⁵⁹Cu in the p3/2–f5/2–p1/2 shell model with a quadrupole force

⁵⁹Cu is modelled as one proton and two neutrons outside an inert ⁵⁶Ni core, in the finite basis of the orbits 1p3/2, 0f5/2 and 1p1/2 at ε = 0, 0.8 and 1.1 MeV. They interact only through the force −0.05 MeV·(r₁r₂/b²)² P₂(cos θ₁₂) between distinct nucleons, for oscillator orbitals of length b. Bound the ground-state energy E, the lowest of 128 levels.

Bounds are rounded outwards (lower ones down, upper ones up). Gaps come from the printed numbers.

Diagonal elements of the interaction V, in MeV:
p3/2–p3/2, J = 0…3: −0.203, −0.041, 0.121, −0.041
p3/2–f5/2, J = 1…4: −0.174, 0.050, 0.101, −0.075 (T = 0) and −0.150, −0.004, 0.154, −0.041 (T = 1)
p3/2–p1/2, J = 1, 2: −0.203, −0.041 (T = 0) and 0.203, 0.041 (T = 1)
f5/2–f5/2, J = 0…5: −0.231, −0.152, −0.023, 0.096, 0.116, −0.083
f5/2–p1/2, J = 2, 3: 0.028, −0.140 (T = 0) and −0.028, 0.140 (T = 1)
p1/2–p1/2, J = 0, 1: 0, 0
Between J = 0 pairs in p3/2, f5/2, p1/2, V ≈ [−0.203, −0.049, −0.286; −0.049, −0.231, −0.242; −0.286, −0.242, 0].

Average over all determinants of protons (p3/2)¹, neutrons (p3/2)². Pair counts times means of the unrounded V, isospin 0 then 1, are 1.25·(−0.041) + 1.75·0.068 for p3/2–p3/2. With Σε = 0, this centroid gives E ≤ 0.07.

H is the sum over 3 pairs of V + (ε₁ + ε₂)/2, whose lowest eigenvalues, with their (J, T), are at least −0.275 (0, 1), −0.189 (1, 0), −0.051 (3, 0) and 0.030 (2, 1). So E ≥ 3·(−0.275) ≥ −0.83.

Minimizing ⟨H⟩ over two-body density matrices that obey necessary conditions gives a lower bound. Coupled to good angular momentum, the matrix has 63 entries, with ⟨T²⟩ ≥ 3/4. D, Q and G require ⟨O†O⟩ ≥ 0 for O = aa, a†a† and a†a, and T1 and T2 require ⟨O†O + OO†⟩ ≥ 0 for a†a†a† and a†a†a, in blocks labelled by the rank and isospin of O. Where a row's optimum clearly violates a block not yet imposed, one is named.
conditions | blocks, largest size | E ≥ | gap | violated eigenvalue | time
D | 10, 5 | −0.83 | 88% | G(1, 0): −0.35 | 30 ms
DQ | 20, 5 | −0.83 | 88% | G(1, 0): −0.35 | 40 ms
DG | 22, 8 | −0.53 | 25% | T2(3/2, 1/2): −0.023 | 70 ms
DQG | 32, 8 | −0.53 | 25% | T2(3/2, 1/2): −0.023 | 80 ms
+T1 | 45, 22 | −0.53 | 25% | T2(3/2, 1/2): −0.023 | 0.2 s
+T2 | 60, 66 | −0.52 | 23% | – | 0.9 s
From above, Hartree–Fock (80 ms) gives −0.17 and diagonalization (128 states, 10 ms) gives −0.41. So −0.52 ≤ E ≤ −0.41 MeV, with the lower bound from the +T2 row, whose own certificate isn't printed. Gaps to that upper bound are shares of 0.48 MeV, the trial state's gain below the centroid.

In the trial state, the DQG certificate's squares make up its gap of 0.12 MeV (G 82%, D 18%). Of its 12 G blocks, these matter most. Listed, from unrounded values, are the lowest eigenvalue at the DQ optimum, the MeV lost if the block is dropped, its squares' value in the trial state, and the main transitions in its leading square.
block | eigenvalue | loss | value | transitions
(1, 0) | −0.35 | 0.18 | 0.06 | 40% f5/2→f5/2, 27% p1/2→p3/2, 13% p1/2→p1/2
(3, 0) | −0.35 | 0.012 | 0.03 | 74% f5/2→p3/2, 15% p3/2→p3/2, 11% f5/2→f5/2

The orbits' occupations (uncertified), and the number of pairs in the fullest J = 0 isotriplet, with I the total spin:
optimum | p3/2 | f5/2 | p1/2 | pairs | ⟨I²⟩
DQ | 2.81 | 0.04 | 0.15 | 3.00 | −11.0
DQG | 2.86 | 0.03 | 0.10 | 1.67 | 0.8
+T1 | 2.86 | 0.03 | 0.10 | 1.67 | 0.8
+T2 | 2.86 | 0.03 | 0.10 | 1.62 | 0.3
Hartree–Fock | 2.93 | 0.02 | 0.06 | 0.71 | 7.0
diagonalization | 2.87 | 0.03 | 0.10 | 1.16 | 3.8
The +T2 optimum is still no state, as an odd number of nucleons has ⟨I²⟩ ≥ 3/4.

Neighbouring nuclei, with the same H, have these two lower bounds and upper bound:
nucleus | DQG | +T2, proton number fixed exactly | E ≤
⁵⁸Cu | −0.24 | −0.24 | −0.23
⁵⁹Cu | −0.53 | −0.44 | −0.41
⁶⁰Cu | −0.61 | −0.23 | −0.09
⁶¹Cu | −0.39 | 0.11 | 0.22
For ⁵⁹Cu itself, fixing the proton number sharpens the result to E ≥ −0.44 MeV. Removing a neutron from ⁵⁹Cu changes E by 0.17 to 0.21 MeV. E(⁵⁸Cu) + E(⁶⁰Cu) − 2E(⁵⁹Cu) is between 0.35 and 0.56, so ⁵⁹Cu lies below its neighbours' mean.